Quantum Max Cut on a graph with 7 vertices and 12 edges

On 7 qubits, hᵢⱼ = (1 − SWAPᵢⱼ)/2 projects on a singlet. Bound the top eigenvalue λ of Σ hᵢⱼ over the 12 edges 1–2, 1–4, 2–3, 2–4, 2–6, 3–4, 4–5, 4–6, 4–7, 5–6, 5–7, 6–7.

Bounds are rounded outwards (lower ones down, upper ones up). Percentages come from the printed bounds, and the share of λ that the matching achieves is rounded down.

Any state's score bounds λ from below. A maximum cut, {1,3,6,7} | {2,4,5}, misses 2–4, 4–5, 6–7, and scores 9/2 as a product state. Singlets on the matching 2–3, 4–7, 5–6 leave 1/4 on the other edges, and score 3 + 9/4 = 5.25.

From above, a star of d edges has Σh ≤ (d+1)/2, so the positive parts of 2⟨h⟩ − 1 form a fractional matching. Its dual, yᵢ + yⱼ ≥ 1 with y = 1 on {2,4} and 1/2 on {5,6,7} (0 elsewhere), gives λ ≤ (12 + 3.5)/2 = 7.75.

Squares of Hermitian operators are nonnegative, and expand by h² = h and {hᵢⱼ, hᵢₖ} = (hᵢⱼ + hᵢₖ − hⱼₖ)/2.
  (10 − 5(h₁₂ + h₂₃ + h₂₄) − 4h₂₆)² = 100 − 40(h₁₂ + h₂₃ + h₂₄) − 34h₂₆ − 12.5(h₁₃ + h₁₄ + h₃₄) − 10(h₁₆ + h₃₆ + h₄₆), weight 6
  (5 − 2(h₁₄ + h₃₄ + h₄₅ + h₄₇) − h₄₆)² = 25 − 9(h₁₄ + h₃₄ + h₄₅ + h₄₇) − 5h₄₆ − 2(h₁₃ + h₁₅ + h₁₇ + h₃₅ + h₃₇ + h₅₇) − (h₁₆ + h₃₆ + h₅₆ + h₆₇), weight 3
  (10 − 3(h₁₄ + h₃₄ + h₄₆) − 5(h₄₅ + h₄₇))² = 100 − 27(h₁₄ + h₃₄ + h₄₆) − 40(h₄₅ + h₄₇) − 4.5(h₁₃ + h₁₆ + h₃₆) − 7.5(h₁₅ + h₁₇ + h₃₅ + h₃₇ + h₅₆ + h₆₇) − 12.5h₅₇, weight 5
  (5 − 2(h₂₆ + h₄₆) − 3(h₅₆ + h₆₇))² = 25 − 8(h₂₆ + h₄₆) − 10.5(h₅₆ + h₆₇) − 2h₂₄ − 3(h₂₅ + h₂₇ + h₄₅ + h₄₇) − 4.5h₅₇, weight 4
  (3 − 2(h₅₆ + h₅₇ + h₆₇))² = 9 − 6(h₅₆ + h₅₇ + h₆₇), weight 26
The weighted sum is ≥ 0, with constant 6×100 + 3×25 + 5×100 + 4×25 + 26×9 = 1509. Dropping non-edges, each coefficient of −h should reach 239:
  1–2, 2–3: 6×40 = 240
  1–4, 3–4: 6×12.5 + 3×9 + 5×27 = 237, short by 2 each
  2–4: 6×40 + 4×2 = 248
  2–6: 6×34 + 4×8 = 236, short by 3
  4–5, 4–7: 3×9 + 5×40 + 4×3 = 239
  4–6: 6×10 + 3×5 + 5×27 + 4×8 = 242
  5–6, 6–7: 3×1 + 5×7.5 + 4×10.5 + 26×6 = 238.5, short by 0.5 each
  5–7: 3×2 + 5×12.5 + 4×4.5 + 26×6 = 242.5
Since h ≤ 1, λ ≤ (1509 + 8)/239 < 6.3473.

Diagonalization certifies 5.99999 ≤ λ ≤ 6.00001. Measured from the lower end, the stars are 29% off and these squares 5.8%. At level k of a hierarchy, a semidefinite program finds the best sum of squares of degree-k polynomials in Paulis or swaps:
  Pauli level 1 (12 moments): λ ≤ 7.5001, 25% off
  swap level 1 (53 moments): λ ≤ 6.00001, <0.001% off
  Pauli level 2 (53 moments): λ ≤ 6.00001, <0.001% off
  swap level 2 (89 moments, 0.4 s): λ ≤ 6.00001, <0.001% off

Total spin 7/2 scores 0. For each lower total spin S, the top eigenvalue, and its bound from swap level 1 with ⟨hS²⟩ = S(S+1)⟨h⟩ imposed:
  S = 5/2, irrep [6,1], dimension 7 − 1 = 6: 3.5; bound 3.501
  S = 3/2, irrep [5,2], dimension 21 − 7 = 14: x/2 ≈ 5.281, where x² − 17x + 68 = 0; bound 5.281
  S = 1/2, irrep [4,3], dimension 35 − 21 = 14: 6; bound 6.001
Only S = 1/2 has a bound reaching λ.

By the printed squares alone, the matching achieves 5.25/6.3473 ≥ 82.7% of λ.